Hydrogen at the focus of a hard half spheroid

Let r₁ and r₂ be the distances from z = −3 and z = 3 on the axis. An electron is kept to r₁ + r₂ < 12 and z > 0, with ψ = 0 on the boundary and H = −½∇² − 1/r₂, in atomic units. Enclose E, the lowest level with L_z = 1, in the 3D continuum.

Bounds are rounded outwards (lower ones down, upper ones up), as are the least and greatest ratios before they are added. Gaps come from the printed numbers.

Removing the wall gives E ≥ −1/8. The ball of radius 3 about the nucleus fits inside, so a local-energy bound in it gives E ≤ 0.4813. The ball of radius 6 contains the cavity, so a local-energy bound in it gives E ≥ −0.0556.

With ξ, η = (r₁ ± r₂)/6 and ψ = (x + iy) f(ξ)g(η), 2r₁r₂(H − ε)ψ/ψ = α(ξ) + β(η), where
  αf = (1 − ξ²)f″ − 4ξf′ − (18εξ² + 6ξ)f,
  βg = (η² − 1)g″ + 4ηg′ + (18εη² − 6η)g.
For positive f and g that vanish at the wall, min α + min β ≥ 0 proves E ≥ ε, and max α + max β ≤ 0 proves E ≤ ε, since (H − ε)ψ/ψ then has one sign (Barta). Put ξ = 1 + t in f and η = 1 − t in g, with derivatives in t from now on. When a quotient's numerator and denominator are expanded in t^j(1 − t)^(n − j), it is a weighted mean of the ratios of their coefficients.

At ε = 0.1:
  αf = −(2t + t²)f″ − (4 + 4t)f′ − (7.8 + 9.6t + 1.8t²)f, and a finite α needs f″(1) = −(8/3)f′(1),
  f = (1 − t)(17 − 14t + 3t²) = 17 − 31t + 17t² − 3t³,
  α = (−8.6 − 10t + 26.4t² − 3.6t³ − 5.4t⁴)/(17 − 14t + 3t²),
  with ratios −8.6/17 ≈ −0.5059, −44.4/54 ≈ −0.8222, −55.2/63 ≈ −0.8762, −15.2/32 ≈ −0.4750, −1.2/6 ≈ −0.2000.
  βg = −(2t − t²)g″ − (4 − 4t)g′ − (4.2 − 2.4t − 1.8t²)g, and a finite β needs g″(1) = 0,
  g = (1 − t)(10 − 3t + 2t³ − 2t⁴ + t⁵) = 10 − 13t + 3t² + 2t³ − 4t⁴ + 3t⁵ − t⁶,
  β = (10 + 0.6t − 43.2t² + 128.2t³ − 136.8t⁴ + 48.6t⁵ − 1.2t⁶ + 1.8t⁷)/(10 − 3t + 2t³ − 2t⁴ + t⁵),
  with ratios 10/10 ≈ 1.0000, 70.6/67 ≈ 1.0537, 170.4/192 ≈ 0.8875, 271.2/307 ≈ 0.8834, 306/296 ≈ 1.0338, 194.4/172 ≈ 1.1302, 56/56 ≈ 1.0000, 8/8 ≈ 1.0000.
Since −0.877 + 0.883 > 0, E ≥ 0.1.

At ε = 0.14:
  αf = −(2t + t²)f″ − (4 + 4t)f′ − (8.52 + 11.04t + 2.52t²)f,
  f = (1 − t)(8 − 5t − t² + t³) = 8 − 13t + 4t² + 2t³ − t⁴,
  α = (−16.16 + 10.28t + 11.56t² − 12.88t³ − 8.52t⁴ − 2.52t⁵)/(8 − 5t − t² + t³),
  with ratios −16.16/8 ≈ −2.020, −70.52/35 ≈ −2.015, −108.92/59 ≈ −1.846, −78.12/48 ≈ −1.628, −39.28/19 ≈ −2.067, −18.24/3 ≈ −6.080.
  βg = −(2t − t²)g″ − (4 − 4t)g′ − (3.48 − 0.96t − 2.52t²)g,
  g = (1 − t)(6 − t − t² + t³) = 6 − 7t + 2t³ − t⁴,
  β = (7.12 + 9.24t − 30.36t² + 21.04t³ − 1.56t⁴ + 2.52t⁵)/(6 − t − t² + t³),
  with ratios 7.12/6 ≈ 1.187, 44.84/29 ≈ 1.546, 77.8/55 ≈ 1.415, 56.6/52 ≈ 1.088, 22/25 ≈ 0.880, 8/5 ≈ 1.600.
Since −1.62 + 1.60 < 0, E ≤ 0.14.

Polynomials fitted to flatten α and β do better, and are checked exactly. Numerical solutions guide the fits and each ε. The ranges are taken at ε ≈ E, and gaps are relative to the rise 0.237 above the free level. Degree 2 gave no enclosure.
degree | range of α | range of β | lower | upper | relative gap | seconds
3 | 0.49 | 1.3 | 0.09 | 0.25 | 0.68 | 0.2
4 | 0.21 | 0.40 | 0.100 | 0.129 | 0.12 | 0.1
6 | 4.4e-4 | 0.023 | 0.11180 | 0.11275 | 0.0040 | 0.1
8 | 1.1e-5 | 0.0011 | 0.112236 | 0.112282 | 1.9e-4 | 0.2
11 | 1.5e-8 | 1.0e-5 | 0.11225839 | 0.11225882 | 1.8e-6 | 0.2
15 | 2.4e-12 | 1.6e-8 | 0.11225860310 | 0.11225860376 | 2.8e-9 | 0.3
α and β approach the separation constants −1.083 and 1.083 (uncertified).

Varying the wall's ξ:
wall's ξ | lower | upper
1.7 | 0.32708 | 0.32709
2 | 0.11225 | 0.11226
2.4 | −0.00429 | −0.00428
2.8 | −0.05344 | −0.05343